Exactly solvable pieces for the spin-1/2 Heisenberg model on the stacked ruby lattice, J = (1, 1, 1/3)

Spins 1/2 sit on the infinite stacked ruby lattice (identical layers directly above each other). Its 3D cell has six sites (A1 to A6), and A4(0,1,0) is A4 shifted by (0,1,0) cells. Each cell's 18 bonds form three symmetry classes:
class 1, J₁ = 1: A1–A3, A1–A6, A2–A4, A2–A5, A3–A6, A4–A5 (in a layer, making triangles)
class 2, J₂ = 1: A1–A2, A1–A4(0,1,0), A2–A3(−1,0,0), A3–A5(0,1,0), A4–A6(−1,0,0), A5–A6 (in a layer, making hexagons)
class 3, J₃ = 1/3: A1–A1(0,0,1), A2–A2(0,0,1), A3–A3(0,0,1), A4–A4(0,0,1), A5–A5(0,0,1), A6–A6(0,0,1) (between layers, making chains)
H = Σ J Sᵢ·Sⱼ counts each bond once, with ħ = 1. Bound the ground-state energy per site, e.

Decimal bounds are rounded outwards (lower ones down, upper ones up). Gaps and percentages come from the printed numbers.

Let cₖ be the mean of ⟨S·S⟩ over class k. The classes have 1, 1 and 1 bonds per site, so e = c₁ + c₂ + (1/3)c₃. An operator inequality on a small piece, averaged over its symmetry copies, constrains c₁, c₂ and c₃ in any state. Minimizing e under such constraints gives a lower bound. A piece's sites are numbered as listed, and a sum of spins shares its letter with its quantum number.

Single bonds allow −3/4 ≤ c₁, c₂, c₃ ≤ 1/4, so e ≥ −7/4, with the optimum c = (−3/4, −3/4, −3/4).

Stars.
(a) On the four-arm star {A1, A2, A3, A6, A4(0,1,0)}, K = S₂+S₃+S₄+S₅ and T = S₁+K give S₁·K = (1/2)T(T+1) − (1/2)K(K+1) − 3/8, with minimum −3/2 at (K, T) = (2, 3/2) (next −1 at (1, 1/2), then 0 at (0, 1/2)). Its bonds 1–3, 1–4 (class 1) and 1–2, 1–5 (class 2) give 2c₁ + 2c₂ ≥ −3/2, which the last optimum's −3 violates.
(b) On the six-arm star {A1, A2, A3, A6, A1(0,0,1), A1(0,0,−1), A4(0,1,0)}, K = S₂+…+S₇ and T = S₁+K give S₁·K = (1/2)T(T+1) − (1/2)K(K+1) − 3/8, with minimum −2 at (K, T) = (3, 5/2) (next −3/2 at (2, 3/2), then −1 at (1, 1/2)). Its bonds 1–3, 1–4 (class 1), 1–2, 1–7 (class 2) and 1–5, 1–6 (class 3) give 2c₁ + 2c₂ + 2c₃ ≥ −2, which the last optimum's −9/2 violates.
By (a) and (b), e = (1/3)(2c₁ + 2c₂) + (1/6)(2c₁ + 2c₂ + 2c₃) ≥ −1/2 − 1/3 = −5/6, now at c = (−1/2, −1/4, −1/4).

Simplices gain nothing, as c = (−1/4, −1/2, −1/4) has the same energy and satisfies the earlier ones and the one inequality kept for these pieces: 3c₁ ≥ −3/4, from equal weights on the triangle {A1, A3, A6}.

Complete multipartite pieces gain nothing, as c = (−1/4, −1/2, −1/4) still satisfies all 3 inequalities kept for these pieces, which aren't listed here.

Pieces with weighted inner bonds.
(c) On the 5-site piece {A1, A2, A4(0,1,0), A3, A6}, K = S₄+S₅, L = S₂+S₃+K and T = S₁+L give 2S₁·L + S₄·S₅ = T(T+1) − L(L+1) + (1/2)K(K+1) − 3/2, with minimum −11/4 at (K, L, T) = (0, 1, 1/2) and (1, 2, 3/2) (next −7/4 at (1, 1, 1/2)). Its bonds 1–4, 1–5, 4–5 (class 1) and 1–2, 1–3 (class 2), counted with their weights, give 5c₁ + 4c₂ ≥ −11/4, which the last optimum's −13/4 violates.
(d) On the 7-site piece {A1, A2, A1(0,0,1), A1(0,0,−1), A4(0,1,0), A3, A6}, K = S₆+S₇, L = S₂+S₃+S₄+S₅+K and T = S₁+L give 2S₁·L + S₆·S₇ = T(T+1) − L(L+1) + (1/2)K(K+1) − 3/2, with minimum −15/4 at (K, L, T) = (0, 2, 3/2) and (1, 3, 5/2) (next −11/4 at (0, 1, 1/2) and (1, 2, 3/2)). Its bonds 1–6, 1–7, 6–7 (class 1), 1–2, 1–5 (class 2) and 1–3, 1–4 (class 3), counted with their weights, give 5c₁ + 4c₂ + 4c₃ ≥ −15/4, which the last optimum's −17/4 violates.
The new optimum also rests on a piece of an earlier kind.
(e) The four-arm star {A1, A2, A1(0,0,1), A1(0,0,−1), A4(0,1,0)} has the levels of (a). Its bonds 1–2, 1–5 (class 2) and 1–3, 1–4 (class 3) give 2c₂ + 2c₃ ≥ −3/2, which the last optimum's −3/2 just meets.
By (e), (c) and (d), e = (1/10)(2c₂ + 2c₃) + (1/6)(5c₁ + 4c₂) + (1/30)(5c₁ + 4c₂ + 4c₃) ≥ −3/20 − 11/24 − 1/8 = −11/15, now at c = (−3/20, −1/2, −1/4).

Trial states give upper bounds.
Point the spins in a plane, with A1 at 0°, A2 at 180°, A3 at 120°, A4 at 300°, A5 at 60°, A6 at 240°, and turn them by 120°, 240° and 180° per cell along the three axes. Then c₁ = (1/4)cos 120°, c₂ = (1/4)cos 180° and c₃ = (1/4)cos 180°, so e ≤ −11/24 < −0.4583.
Put A2 and A6 down and A1, A3, A4 and A5 up, reversing with each step along the second or third axis. Then 4 of 6, 6 of 6 and 6 of 6 bonds are antiparallel, so c = (−1/12, −1/4, −1/4) and e ≤ −5/12 < −0.4166.
On each antiparallel bond of class 1 or 2, with i up and j down, now apply exp(−2iθ SˣᵢSʸⱼ), and write s = sin θ, u = cos θ. These gates commute, and a partner of spin S shortens a site's mean spin by u^(2S). Summing 2S over a site's partners gives m = 3 (A1, A3, A4, A5) and 4 (A2, A6). With g = uᵐ⁻¹, a gated bond's ⟨S·S⟩ is multiplied by gᵢgⱼ + s(gᵢ + gⱼ), and any other's by u^(2S) for each partner that its ends don't share:
  c₁ = (1/12)u⁴ − (1/6)u⁵ − (1/6)su² − (1/6)su³
  c₂ = −(1/12)u⁴ − (1/6)u⁵ − (1/3)su² − (1/6)su³
  c₃ = −(1/6)u⁶ − (1/12)u⁸
At s = 0.3, c ≈ (−0.15156, −0.33507, −0.18274) and e ≤ −0.5475.

Each row keeps the pieces above it, except in the last column. Gaps run from the exact fractions above to the −0.5475 of the gated state, relative to its magnitude.
pieces added | inequalities kept for these pieces (the strongest for each left side) | e ≥ | gap | e ≥ from these and single bonds
single bonds | 6 | −1.7500 | 220% | −1.7500
stars | 16 | −0.8334 | 52% | −0.8334
simplices | 1 | −0.8334 | 52% | −1.2500
complete multipartite pieces | 3 | −0.8334 | 52% | −1.1667
pieces with weighted inner bonds | 13 | −0.7334 | 34% | −0.7834
The last column also rests on:
  2c₁ + 2c₂ ≥ −2, from equal weights on the square {A1, A5, A2, A6} (opposite corners first)
  2c₂ + 2c₃ ≥ −2, from equal weights on the square {A1, A2(0,0,1), A2, A1(0,0,1)} (opposite corners first)
  2c₁ + 2c₃ ≥ −2, from equal weights on the square {A1, A3(0,0,1), A3, A1(0,0,1)} (opposite corners first)
  for simplices, e = c₂ + (1/3)c₃ + (1/3)(3c₁) ≥ −3/4 − 1/4 − 1/4 = −5/4
  for complete multipartite pieces, e = (5/12)(2c₁ + 2c₂) + (1/12)(2c₂ + 2c₃) + (1/12)(2c₁ + 2c₃) ≥ −5/6 − 1/6 − 1/6 = −7/6
  for pieces with weighted inner bonds, e = (1/5)c₂ + (7/60)(5c₁ + 4c₂) + (1/12)(5c₁ + 4c₂ + 4c₃) ≥ −3/20 − 77/240 − 5/16 = −47/60
Of the inequalities kept in all rows together, 24 aren't printed above, as no bound in the table needs them.

So −0.7334 ≤ e ≤ −0.5475. The gated state leaves slack 0.4644 in (e), 0.6519 in (c) and 0.9210 in (d). Multiplied by 1/10, 1/6 and 1/30, that is 25%, 58% and 17% of the gap of 0.1859. With e ≤ −0.5475, single bonds and the lettered inequalities force c₁ ≤ 0.203; c₃ ≥ −0.529.

Varying J₂ alone also uses:
  2c₂ ≥ −1, from equal weights on the two-arm star {A1, A2, A4(0,1,0)}
  3c₁ ≥ −3/4, as above
  5c₁ + 4c₃ ≥ −11/4, from weights 2 (1–2, 1–3, 1–4, 1–5) and 1 (4–5) on the 5-site piece {A1, A1(0,0,1), A1(0,0,−1), A3, A6}
The bound is then a broken line:
J₂ | optimal c | e ≥
0 to 1/3 | (−1/4, −1/4, −3/8) | −3/8 − (1/4)J₂
1/3 to 4/5 | (−1/4, −3/8, −1/4) | −1/3 − (3/8)J₂
4/5 to 2 | (−3/20, −1/2, −1/4) | −7/30 − (1/2)J₂